Energy bounds for the spin-3/2 Heisenberg chain with bonds from the substitution A → AB, B → AAAA

An infinite chain has spins Sₙ of length 3/2 (ħ = 1). A bond of type A adds −0.5 Sₙ·Sₙ₊₁ to H, and one of type B adds Sₙ·Sₙ₊₁. The letters are those of the infinite word that A → AB, B → AAAA generates. Bound the ground-state energy per site, e.

Bounds are rounded outwards (lower ones down, upper ones up). Gaps come from the printed bounds.

The word begins ABAAAAABABABABABAAAAABAA. The letter counts transform by [[1, 4], [1, 0]], with leading eigenvalue (1 + √17)/2, so A and B have frequencies (7 − √17)/4 and (−3 + √17)/4. Counting longer words in the substituted ones gives theirs likewise. Share each term equally among the windows of three spins that hold it. H is the sum of the windows' operators, so e is at least the mean of their lowest levels.

bonds | frequency | operator | lowest level
AA | (5 − √17)/2 | −0.25 S₁·S₂ − 0.25 S₂·S₃ | −1.125
AB | (−3 + √17)/4 | −0.25 S₁·S₂ + 0.5 S₂·S₃ | −2.2053
BA | (−3 + √17)/4 | 0.5 S₁·S₂ − 0.25 S₂·S₃ | −2.2053

So e ≥ −1.7317.

On four spins equal shares give −1.7335. Shares may depend on the word, if they still add up along the chain. These optimized and rounded ones do better:

bonds | frequency | operator | lowest level
AAA | (15 − 3√17)/8 | −0.5 S₂·S₃ | −1.125
AAB | (5 − √17)/8 | −0.5 S₂·S₃ + 0.5 S₃·S₄ | −2.7156
ABA | (−3 + √17)/4 | 0 | 0
BAA | (5 − √17)/8 | 0.5 S₁·S₂ − 0.5 S₂·S₃ | −2.7156
BAB | (−11 + 3√17)/8 | 0.5 S₁·S₂ − 0.5 S₂·S₃ + 0.5 S₃·S₄ | −4.4106

So e ≥ −1.7203.

From above, cut the chain into blocks in symmetrized ground states, so that cut bonds average to zero. For example, open blocks have ground energies −1.125 for A, −3.750 for B, −3.375 for AAA, −5.498 for AAB, −5.431 for ABA and −7.948 for BAB. Optimized cuts give e ≤ −1.298 for blocks of up to 2 spins, −1.467 for 4, −1.538 for 6 and −1.568 for 8. With up to six, the main blocks are BAAAA (33% of the spins), AAAAB (33%) and BABAB (26%). After 7 substitutions A and B become blocks of 622 and 984 spins that tile the chain with the frequencies of A and B. On them, matrix-product states of bond dimension 16 have energies of at most −1046.00 and −1606.77, so the mean energy over the mean length gives e ≤ −1.663.

In the optimized lower bounds below, each window may pass to the next any operator on their common spins, which can beat the shares printed above. A gap is the distance to −1.663, as a fraction of |e| ≈ 1.663.

spins | words | equal shares | gap | optimized | gap | time
3 | 3 | −1.7317 | 4.1% | −1.7317 | 4.1% | 0.2 s
4 | 5 | −1.7335 | 4.2% | −1.720 | 3.4% | 1 s
5 | 7 | −1.706 | 2.6% | −1.692 | 1.7% | 3 s

Hence −1.692 ≤ e ≤ −1.663. The lower bound comes from the optimized windows of five spins in this table, by a separate certificate that is not printed.